Inner projections for two particles in a one-dimensional trap, with inverse-quartic repulsion

Two particles in ℝ have H = ½(p₁² + p₂² + r₁² + r₂²) + V in oscillator units, with V = 2/r⁴ at distance r. E is the lowest level with odd relative parity (as for polarized fermions) and an unexcited centre of mass.

Bounds are rounded outwards (lower ones down, upper ones up). Gaps come from the printed numbers.

Write the state as f(r) times the free r exp(−r²/4). On f, H = 2 + K + V, and means ⟨…⟩ have the weight r² exp(−r²/2). Here Krᵏ = k rᵏ − k(k + 1) rᵏ⁻², so Kr = −2/r + r and Kr² = −6 + 2r². Its levels are 0, 2, 4, … ⟨Krᵏ⟩ = 0 and ⟨r⟩ = μ = 2√(2/π) ≈ 1.595769 give ⟨r⁻¹⟩ = (1/2)μ, ⟨r²⟩ = 3, ⟨r³⟩ = 4μ, ⟨r⁴⟩ = 15, ⟨r⁵⟩ = 24μ, ⟨r⁶⟩ = 105, ⟨r⁷⟩ = 192μ and ⟨r⁸⟩ = 945.

Schwarz's inequality gives V ≥ |g⟩⟨g|/⟨g²/V⟩ for any g. Choosing g = (K − ε)f makes this weaker repulsion solvable: it lifts as many of K's levels above ε as the quadratic form G = ⟨fg⟩ + ⟨g²/V⟩ has negative directions. Try f = 1, with Kf = 0 and 1/V = r⁴/2:
⟨r⁴f²⟩ = ⟨r⁴⟩ = 15.
So G = (15/2)ε² − ε, negative from 0 to 0.133. Hence E − 2 ≥ 0.133.

At ε = 0.72, one level must be lifted:
f = 1 − 4.6r + 0.28r²
g = 9.2/r − 2.4 − 1.288r + 0.3584r²
⟨fg⟩ ≈ ⟨9.2/r − 44.72 + 12.328r + 5.6112r² − 2.00928r³ + 0.100352r⁴⟩ ≈ −12.1933
⟨g²/V⟩ ≈ ⟨42.32r² − 22.08r³ − 8.9696r⁴ + 6.38848r⁵ − 0.030688r⁶ − 0.4616192r⁷ + 0.06422528r⁸⟩ ≈ 12.1828.
G ≈ −0.0105 < 0, so E − 2 ≥ 0.72. Bazley's projection on 1, 2, 4, 8 and 16 of K's eigenfunctions gives 0.133, 0.280, 0.509, 0.687 and 0.7413.

Building f from the first n of 1, r, r², …, with Rayleigh–Ritz in r, r², r³, …, encloses E − 2. Gaps are relative to V's shift of this level, about 0.747.
n | lower | upper | gap | time
2 | 0.56 | 0.86 | 40% | 8 ms
3 | 0.720 | 0.783 | 8.4% | 9 ms
4 | 0.734 | 0.757 | 3.1% | 10 ms
6 | 0.736 | 0.753 | 2.3% | 20 ms
8 | 0.7437 | 0.7498 | 0.82% | 30 ms
12 | 0.74681 | 0.74726 | 0.060% | 60 ms
16 | 0.74696 | 0.74719 | 0.031% | 0.096 s
24 | 0.747082 | 0.747094 | 0.0016% | 0.23 s
So 2.747082 ≤ E ≤ 2.747094.